Exact dimer ground states of a spin-(½, ½, 1, 1) chain with two dimers per cell

Each cell n ∈ ℤ has spins aₙ, bₙ, cₙ and dₙ of lengths ½, ½, 1 and 1 (ħ = 1), in that order. With Tₙ = aₙ + bₙ and Uₙ = cₙ + dₙ,

H = D + λV, D = Σₙ [0.5 Tₙ² + 0.5 Uₙ²], V = Σₙ [dₙ·Tₙ₊₁ + dₙ·Uₙ₊₁ + aₙ·Uₙ + aₙ₊₁·Uₙ].

Singlets on these dimers have energy 0. Bracket the range −λ₋ ≤ λ ≤ λ₊ in which no state is lower.

Bounds are rounded outwards (lower ones down, upper ones up), but values after ≈ are rounded to the nearest. Percentages come from the printed bounds.

If C is a spin, or a sum of spins, outside a dimer of total spin T, and has length at most ℓ, then −r T²/2 ≤ C·T ≤ ℓ T²/2, with r = 1 for ℓ = ½ and ℓ + 1 otherwise, the triplet being the worst case. H ≥ 0 as long as each dimer's term in D pays for its terms in λV.

For λ > 0, the terms of V, grouped by dimer, obey dₙ₋₁·Tₙ ≥ −2 Tₙ²/2 and (dₙ₋₁ + aₙ + aₙ₊₁)·Uₙ ≥ −3 Uₙ²/2, so λ₊ ≥ 1/3. H is also the sum of the translates of

0.5 T₂² + 0.16 U₁² + 0.34 U₂² + λ[d₁·T₂ + d₁·U₂ + a₂·U₂ + a₂·U₁],

which on c₁…d₂ first turns negative at |λ| = 0.6600 for total spin 0, 0.4718 for 1, 0.6033 for 2 and 0.8831 for 3 (and no sooner for any other), so λ₊ ≥ 0.471.

Any state with ⟨λV⟩ < 0 wins once |λ| > ⟨D⟩/|⟨V⟩|. Trial states that gained little or nothing are left out. As a product state that repeats every two cells, couple a₁ with b₁ to a singlet, so that ⟨a₁·b₁⟩ = −3/4; couple d₁ with a₂ + b₂ (spin 1) to a singlet, so that, for example, ⟨d₁·a₂⟩ = −1; couple c₂ + c₃ (spin 2) with d₂ to total spin 1, pointing up, so that, for example, ⟨c₂·d₂⟩ = −3/2, ⟨cᶻ₂⟩ = 3/4 and ⟨dᶻ₂⟩ = −1/2. Per cell this has ⟨D⟩ = 7/4 and ⟨V⟩ = −9/4, so λ₊ ≤ 7/9 ≈ 0.7778. The best state of a finite run, with singlets elsewhere, gives λ₊ ≤ 0.7693 on c₁…b₂ (total spin 1), 0.7036 on a₁…b₂ (1), 0.5896 on c₁…b₃ (1) and 0.5833 on a₁…b₃ (1). Matrix-product states of bond dimension χ give λ₊ ≤ 0.7517/1.3293 ≤ 0.5655 (χ = 8), 0.7313/1.3075 ≤ 0.5594 (χ = 16) and 0.6344/1.1384 ≤ 0.5573 (χ = 32). The shares printed above for c₁…d₂ are rounded, so its optimized bound below is higher. Sharing each term among its copies in a cluster, equally or optimally, gives these lower bounds on λ₊:

best cluster tried of each length | equal shares | optimized | short of 0.5573 by | time
c₁…d₂ | 0.434 | 0.472 | 15% | 0.05 s
b₁…d₂ | 0.434 | 0.472 | 15% | 0.07 s
c₁…b₃ | 0.379 | 0.473 | 15% | 0.2 s
d₁…d₃ | 0.341 | 0.4999 | 10% | 1 s
d₁…a₄ | 0.406 | 0.4999 | 10% | 8 s

So 0.4999 ≤ λ₊ ≤ 0.5573. The lower bound comes from the row d₁…d₃, and the upper from the state with χ = 32, by separate certificates that are not printed.

For λ < 0, the terms of −V, grouped by dimer, obey −dₙ₋₁·Tₙ ≥ −Tₙ²/2 and −(dₙ₋₁ + aₙ + aₙ₊₁)·Uₙ ≥ −2 Uₙ²/2, so λ₋ ≥ 1/2. H is also the sum of the translates of

0.5 T₂² + 0.125 U₁² + 0.375 U₂² + λ[d₁·T₂ + d₁·U₂ + a₂·U₂ + a₂·U₁],

which on c₁…d₂ first turns negative at |λ| = 0.7161 for total spin 1, 0.6629 for 2, 0.6804 for 3 and 0.7143 for 4 (and no sooner for any other), so λ₋ ≥ 0.662.

As a product state that repeats every cell, point a₁, b₁, c₁, d₁ up. Per cell this has ⟨D⟩ = 4 and ⟨V⟩ = 5, so λ₋ ≤ 4/5. Matrix-product states give λ₋ ≤ 2.5945/3.4576 ≤ 0.7504 (χ = 8) and 1.3710/1.9305 ≤ 0.7102 (χ = 16). The shares printed above for c₁…d₂ are rounded, so its optimized bound below is higher. Clusters give these lower bounds on λ₋:

best cluster tried of each length | equal shares | optimized | short of 0.7102 by | time
c₁…d₂ | 0.579 | 0.665 | 6.4% | 0.04 s
b₁…d₂ | 0.579 | 0.665 | 6.4% | 0.09 s
c₁…b₃ | 0.506 | 0.671 | 5.5% | 0.2 s
d₁…d₃ | 0.556 | 0.673 | 5.2% | 2 s
d₁…a₄ | 0.650 | 0.673 | 5.2% | 8 s

So 0.673 ≤ λ₋ ≤ 0.7102. The lower bound comes from the row d₁…d₃, and the upper from the state with χ = 16, by separate certificates that are not printed.